Onsager's bound for 107 line charges in a round harmonic trap

107 classical line charges (or point vortices) move in a plane: 12 of kind A (charge q = 1, stiffness s = 1), 20 of kind B (charge q = 1, stiffness s = 4), 50 of kind C (charge q = 1, stiffness s = 6) and 25 of kind D (charge q = 1, stiffness s = 8). A pair at distance r has the energy −qq′ ln r, and the trap gives each particle qsρ²/2, where ρ is its distance from the centre. Enclose the lowest energy E₀.

Bounds are rounded outwards (lower ones down, upper ones up). Percentage gaps come from the printed bounds.

Onsager's idea is to smear each charge over a disc of radius a. By Newton's theorem that can only lower the repulsions, and it adds the self-energy q²(1/8 − ½ ln a). The result is a charged fluid, whose energy is convex in its density, so it can't lie below the fluid's equilibrium.

The fluid. A layer that encloses the charge y balances at ρ² = y/s, and adds (y/2)(1 − ln(y/s)) per unit charge, whose integral is y²(3/8 − ¼ ln(y/s)). Stiffer kinds lie inside, with empty gaps between them.
kind | y | ρ | energy
D | 0 to 25 | 0 to 1.768 | 56.34
C | 25 to 75 | 2.041 to 3.536 | −1453.82
B | 75 to 95 | 4.33 to 4.873 | −1749.87
A | 95 to 107 | 9.747 to 10.344 | −2191.12
The total is −5338.47.

Smearing also raises a particle's trap energy by (1/4)qsa². The two costs are least at a² = q/s, when the disc has the fluid's density, and then total q²(3/8 − ½ ln a). The table uses the unrounded a.
kind | a | cost each | cost in all
A | 1 | 0.375 | 4.50
B | 0.5 | 0.72157 | 14.43
C | 0.4082 | 0.82294 | 41.15
D | 0.3536 | 0.89486 | 22.37
Subtracting 82.45 gives E₀ ≥ −5420.92.

The best of 155 numerical descents gives −5420.92 ≤ E₀ ≤ −5414.97. Its particles lie at these ρ:
kind | fluid | crystal | 2a | median distance to the nearest particle of any kind
A | 9.75–10.34 | 12 at 10.02–10.03 | 2.00 | 5.19
B | 4.33–4.87 | 20 at 4.60 | 1.00 | 1.44
C | 2.04–3.54 | 22 at 2.42–2.45, 28 at 3.17–3.18 | 0.82 | 0.70
D | 0.00–1.77 | 3 at 0.36–0.37, 8 at 0.84–0.96, 14 at 1.45–1.51 | 0.71 | 0.60

Overlapping discs account for 1.4% of the gap (uncertified, from unrounded values): 74 CC pairs within 0.82, the closest at 0.69 (1.0%) and 41 DD pairs within 0.71, the closest at 0.59 (0.4%). The rest is the smeared crystal's energy above the fluid's. Relative to Σq² = 107, the gap is 5.6%. Other shapes, each at its best size, do no better:
smearing | lower bound | gap
hollow rings | −5426.1 | 10%
Gaussian clouds | −5422.99 | 7.5%
discs of one radius, 0.425 | −5424.36 | 8.8%